Certifying the spin gap of a C₁₂H₁₂ hydrocarbon with one hexagon in the Hubbard model

The molecule is C₁₂H₁₂, with the SMILES C=Cc1cccc(C=C)c1C=C. Its 12 carbons, numbered in that order, have one π orbital each, and the 12 bonds are 1–2–…–9, 10–11–12, 3–10 and 7–10. The Hamiltonian is H = −t Σ hᵢⱼ + U Σ nᵢ↑nᵢ↓, where hᵢⱼ = Σσ (c†ᵢσ cⱼσ + h.c.) hops along a bond. Here t = 1 and U = 2, so energies are in units of t.

For 12 π electrons in this finite lattice model, E(S) is the lowest energy with total spin S. Which spin lies lowest, and by how much?

Bounds are rounded outwards (lower ones down, upper ones up). Gaps and percentages come from the rounded numbers.

The Hückel levels are ±2.324, ±1.618, ±1.414, ±1.147, ±0.618 and ±0.530, so 12 free electrons close a shell below a gap of 1.060. Atom by atom, the frontier orbitals are (0.34, 0.18, −0.24, 0.07, 0.28, 0.07, −0.24, 0.18, 0.34, −0.38, 0.28, 0.53) at −0.530 and (0.34, −0.18, −0.24, −0.07, 0.28, −0.07, −0.24, −0.18, 0.34, 0.38, 0.28, −0.53) at 0.530. Atoms 1, 3, 5, 7, 9 and 11 form one sublattice, against six in the other, so Lieb's theorem gives S = 0, but not the size of the gap. The table has the first four of the seven possible spins.

S | multiplets | free electrons | E(S) ≤ (Lanczos vector)
0 | 226,512 | −15.30 | −10.267
1 | 382,239 | −14.24 | −9.505
2 | 196,625 | −13.01 | −8.638
3 | 44,044 | −10.71 | −7.122

The trial states suggest Δ = E(1) − E(0) ≈ 0.762, but a positive lower bound on Δ needs a lower bound on E(1) above −10.267. We minimize ⟨H⟩ over moments for which ⟨A†B⟩ is a positive semidefinite matrix, and verify the dual solution in interval arithmetic. The sector enters as ⟨A†Z⟩ = 0 for Z = Σnᵢ − 12 and the total Sᶻ − S and S⁺, which annihilate a multiplet's top state. Moments are averaged over particle–hole conjugation and the symmetry (1↔9, 2↔8, 3↔7, 4↔6). Rung 0 draws A and B from 1, cᵢσ, nᵢ, nᵢ↑nᵢ↓, cᵢ↑cᵢ↓ and the spins Sᵢ, and each later rung adds a family, all together with adjoints, spin-rotated images and i ↔ j.

rung | added | moments | seconds | E(0) ≥ | E(1) ≥ | Δ ≥ | Δ ≤
0 | – | 180 and 316 | 0.2 | −15.305 | −14.244 | −3.977 | 5.800
1 | nᵢ↓cᵢ↑ on the 12 atoms | 232 and 426 | 0.4 | −10.693 | −10.195 | 0.072 | 1.188
2 | Sᶻᵢcⱼ↑ + S⁻ᵢcⱼ↓ on the 12 bonds | 416 and 822 | 1.2 | −10.446 | −9.822 | 0.445 | 0.941
3 | Sᶻᵢcₖ↑ + S⁻ᵢcₖ↓ on the 15 pairs i, k two bonds apart | 816 and 1664 | 4.9 | −10.373 | −9.773 | 0.494 | 0.868
4 | nᵢcⱼ↑ on the 12 bonds | 1212 and 2515 | 18 | −10.364 | −9.729 | 0.538 | 0.859
5 | c†ᵢσ cⱼσ′ and cᵢσ cⱼσ′ on the 12 bonds | 1429 and 2982 | 27 | −10.360 | −9.720 | 0.547 | 0.855
6 | c†ⱼ↓cᵢ↑cᵢ↓ on the 12 bonds | 1918 and 4012 | 48 | −10.324 | −9.678 | 0.589 | 0.819

Rung 1 is the first to prove Δ > 0, and the last bracket is 30% as wide as the expected gap. For the other spins, rung 1 without the condition on S⁺ gives E(S) ≥ −9.158 for all S ≥ 2. So the ground state is a singlet, and these bounds put every other spin at least 0.589 higher. The differences of each rung's two lower bounds, 0.498, 0.624, 0.600, 0.635, 0.640 and 0.646 from rung 1 on, are only estimates. At rung 3, a rotation-invariant mixture with only ⟨S²⟩ ≥ 2 has 816 moments and gives E(1) ≥ −10.371, a loss of 0.598. Keeping Sᶻ = 1 but dropping the condition on S⁺ gives −9.773, with no loss at these digits.

Some uncertified moments at rung 6, beside the symmetry-averaged trial states', are:

moment | S = 0, optimum | S = 0, trial | S = 1, optimum | S = 1, trial
⟨Sᶻ₁⟩ | 0.000 | 0.000 | 0.154 | 0.150
⟨Sᶻ₂⟩ | 0.000 | 0.000 | 0.031 | 0.017
⟨Sᶻ₃⟩ | 0.000 | 0.000 | 0.054 | 0.062
⟨Sᶻ₄⟩ | 0.000 | 0.000 | 0.066 | 0.033
⟨Sᶻ₅⟩ | 0.000 | 0.000 | 0.051 | 0.064
⟨Sᶻ₁₀⟩ | 0.000 | 0.000 | 0.092 | 0.106
⟨Sᶻ₁₁⟩ | 0.000 | 0.000 | 0.031 | 0.039
⟨Sᶻ₁₂⟩ | 0.000 | 0.000 | 0.216 | 0.267
⟨h₁₂⟩ | 1.636 | 1.655 | 1.339 | 1.381
⟨h₂₃⟩ | 0.796 | 0.775 | 1.004 | 0.985
⟨h₃₄⟩ | 1.167 | 1.176 | 1.070 | 1.116
⟨h₃,₁₀⟩ | 1.081 | 1.097 | 0.870 | 0.818
⟨h₄₅⟩ | 1.250 | 1.259 | 1.187 | 1.190
⟨h₁₀,₁₁⟩ | 0.821 | 0.797 | 1.101 | 1.165
⟨h₁₁,₁₂⟩ | 1.622 | 1.644 | 1.235 | 1.140
electrons per orbital at −0.618 | 1.870 | 1.894 | 1.588 | 1.680
electrons per orbital at −0.530 | 1.854 | 1.882 | 1.346 | 1.250
electrons per orbital at 0.530 | 0.146 | 0.118 | 0.654 | 0.750
electrons per orbital at 0.618 | 0.130 | 0.106 | 0.412 | 0.320

For other values of U the first rungs give these lower bounds on Δ.

U | E(0) ≤ | E(1) ≤ | difference | rung 1 | rung 2 | rung 3 | rung 4
1 | −12.547 | −11.630 | 0.917 | 0.570 | 0.756 | 0.781 | 0.813
4 | −7.022 | −6.544 | 0.478 | −0.588 | −0.024 | 0.106 | 0.138
8 | −3.977 | −3.751 | 0.226 | −0.812 | −0.256 | −0.055 | −0.040
16 | −2.066 | −1.955 | 0.111 | −0.562 | −0.186 | −0.025 | −0.020